A two-dimensional donor with Rashba and Dresselhaus couplings, in an in-plane Zeeman field

In effective atomic units, H = ½p² + σ_xp_y − 2σ_yp_x − ½σ_x − 1/r, with Pauli matrices σ. The Rashba and Dresselhaus constants are 1.5 and −0.5, with x along [110]. Enclose E, the lowest level with even parity under x → −x combined with σ_x, in the 2D continuum.

Bounds, including intermediate ones, are rounded outwards (lower ones down, upper ones up). Gaps and percentages come from the printed numbers.

Without the attraction, H₀ has the lowest band ½p² − √((p_y − 0.5)² + (2p_x)²). At its minimum the spin makes an angle with the field whose cosine is 1/6, and the energy is E₀ = −2²/2 − 0.5²/6 = −49/24. Below, a label (m, spin) stands for its normalized projection on the mirror sector, so that m = 0 with ↑ has the spinor (|↑⟩ + |↓⟩)/√2.

Absorbing the coupling into a matrix gauge field costs at most (1 + 4)/2, so the diamagnetic inequality gives E ≥ −2 − 2.5 − 0.5 = −5. Giving 0.25p² to the attraction puts its lowest level in this sector, n = 1/2, at −2/0.5. Then the band of H₀ − 0.25p² starts at −2²/1 − 0.5·0.5²/6 = −193/48. Together, E ≥ −8.021. From above, the trial function e^(−λr) with n, m, spin = 1/2, 0, ↑ has ⟨H⟩ = 0.5λ² − 2λ − 0.5, and λ = 2 gives E ≤ −2.5.

To prove E ≥ ε, show that H − ε has no negative eigenvalue. For a share t of the kinetic energy, write H − ε = [t(p² + λ²)/2 − 1/r] + W. The bracket is diagonal in the Sturmians, which are Coulomb functions with the common exponent λ and ⟨1/r⟩ = 1. Its entries are tλn − 1, with n = radial nodes + |m| + ½, so only the first few are negative. If W ≥ 0, then W ≥ WP(PWP)⁻¹PW for any projector P (Aronszajn), and with P on a few Sturmians that leaves a finite matrix. For one function φ, with w = ⟨s, Wφ⟩ on each Sturmian s, the determinant changes sign, so that one negative eigenvalue is lifted, if ⟨φ, Wφ⟩ + Σw²/(tλn − 1) < 0. Sturmians left out of a table have w = 0.

Take t = 0.36, λ = 3.5 and ε = −5.36. Then the band of H₀ − 0.18p² starts at −2²/1.28 − 0.64·0.5²/6 ≥ −3.15167. That is at least ε + tλ²/2 = −3.155, so W ≥ 0. For the single Sturmian φ with n, m, spin = 1/2, 0, ↑,
  Wφ = [1.12/r − 0.765 + σ_xp_y − 2σ_yp_x − ½σ_x]φ.
The table has each operator's element between s and φ at λ = 1. By scaling, w is their sum with the weights −0.765/3.5 ≈ −0.21857, 1, −2 and −0.5/3.5 ≈ −0.14286, plus 1.12 for s = φ.
s (n, m, spin) | overlap | σ_xp_y | σ_yp_x | σ_x | w | tλn − 1 | w²/(tλn − 1)
1/2, 0, ↑ | 1/2 | 0 | 0 | 1/2 | 0.93929 | −0.37 | −2.3845
3/2, 0, ↑ | −1/2 | 0 | 0 | −1/2 | 0.18072 | 0.89 | 0.036696
3/2, 1, ↑ | 0 | √2/4 | √2/4 | 0 | −0.35355 | 0.89 | 0.14045
3/2, 1, ↓ | 0 | √2/4 | −√2/4 | 0 | 1.0607 | 0.89 | 1.2641
The last column and ⟨φ, Wφ⟩ = 0.93929 add up to −0.0040 < 0. That lifts the bracket's only negative entry, so E ≥ −5.36.

A mixture φ = Σ c·s does better, at t = 0.34, λ = 3 and ε = −4.65. Then the band of H₀ − 0.17p² starts at −2²/1.32 − 0.66·0.5²/6 ≥ −3.05781. That covers ε + tλ²/2 = −3.12. With ⟨X⟩ for ⟨s, Xφ⟩ at λ = 3,
  w = ⟨s, Wφ⟩ = 1.98·n·c + 0.15⟨1⟩ + ⟨σ_xp_y⟩ − 2⟨σ_yp_x⟩ − 0.5⟨σ_x⟩.
s (n, m, spin) | c | ⟨1⟩ | ⟨σ_xp_y⟩ | ⟨σ_yp_x⟩ | ⟨σ_x⟩ | w | tλn − 1 | w²/(tλn − 1)
1/2, 0, ↑ | 15 | 2.500 | −1.061 | 1.768 | 2.500 | 9.378 | −0.49 | −179.5
3/2, 0, ↑ | 0 | −2.500 | 0 | 0 | −2.500 | 0.8750 | 0.53 | 1.445
3/2, 1, ↑ | 1 | 0.5000 | 5.303 | 5.303 | −2.000 | −1.258 | 0.53 | 2.986
3/2, 1, ↓ | −4 | −2.000 | 5.303 | −5.303 | 0.5000 | 3.479 | 0.53 | 22.84
5/2, 0, ↑ | 0 | 0 | 1.061 | −1.768 | 0 | 4.597 | 1.55 | 13.63
5/2, 1, ↑ | 0 | −0.28868 | 0 | 0 | 1.1547 | −0.6207 | 1.55 | 0.25
5/2, 1, ↓ | 0 | 1.155 | 0 | 0 | −0.2887 | 0.3176 | 1.55 | 0.065
5/2, 2, ↑ | 0 | 0 | −3.464 | −3.464 | 0 | 3.464 | 1.55 | 7.741
5/2, 2, ↓ | 0 | 0 | 0.8660 | −0.8660 | 0 | 2.598 | 1.55 | 4.355
Here Σ cw = 125.5 and the last column sums to −126.2. Their total is negative, so E ≥ −4.65.

Now P takes all Sturmians with n ≤ N. The upper bound is Rayleigh–Ritz's in the same shells, with its own λ, and both are checked in interval arithmetic.
N | functions | λ | t | lower | upper | gap/binding | seconds, given λ
1/2 | 1 | 3.5 | 0.36 | −5.36 | −2.5 | 1.2 | 0.01
3/2 | 4 | 3 | 0.34 | −4.63 | −4.19 | 0.18 | 0.009
5/2 | 9 | 3 | 0.328 | −4.483 | −4.392 | 0.038 | 0.01
9/2 | 25 | 3 | 0.32 | −4.45075 | −4.4480 | 0.0011 | 0.01
13/2 | 49 | 3 | 0.324 | −4.449821 | −4.449754 | 2.8e-5 | 0.02
19/2 | 100 | 3 | 0.32 | −4.44979980 | −4.44979956 | 1.0e-7 | 0.02
The binding energy obeys 2.40813289 ≤ E₀ − E ≤ 2.40813314, and relative gaps use its lower end. The earlier lower bounds fall short of the best upper one by 23% (diamagnetic inequality), 148% (shared kinetic energy), 38% (one-function projection) and 8.3% (mixture).

Perturbation theory from −2 adds −0.5 at first order, and −2.5 (|m| = 1) at second order. Its total, −5.000, is below the best lower bound by 23% of the binding energy.

Keeping only the lowest angular momenta, at N = 13/2 and the same λ, with t searched afresh:
max abs(m) | its weight in ψ at N = 19/2 (uncertified) | lower | upper
0 | 0.6984 | −5.35 | −2.4
1 | 0.2647 | −4.57 | −4.30
2 | 0.0306 | −4.469 | −4.418
3 | 0.0056 | −4.4518 | −4.4471
4 | 5.2e-4 | −4.45013 | −4.44919

The best Ritz function's moments (uncertified), with the first trial's in brackets, are ⟨1/r⟩ ≈ 4.45 (4.00), ⟨r⟩ ≈ 0.436 (0.500), ⟨σ_xp_y⟩ ≈ −0.523 (0), ⟨σ_yp_x⟩ ≈ 1.69 (0) and ⟨σ_x⟩ ≈ 0.549 (1.00).

Other levels, bounded the same way:
sector | level | lower | upper | level − E ≥ | ≤
odd mirror parity | 1 | −4.0270 | −4.0269 | 0.4227 | 0.4229

The sector's lowest level of H + gσ_x is concave in g, and its slope is the mean ⟨σ_x⟩. So the chords between lower bounds at ±g and E ≤ −4.44979956 enclose that mean.
g | lower at g | lower at −g | mean ≥ | ≤
0.1 | −4.39596302 | −4.50579456 | 0.538 | 0.560
0.01 | −4.44431723 | −4.45530394 | 0.5482 | 0.5505
0.002 | −4.44870155 | −4.45089890 | 0.54900 | 0.54967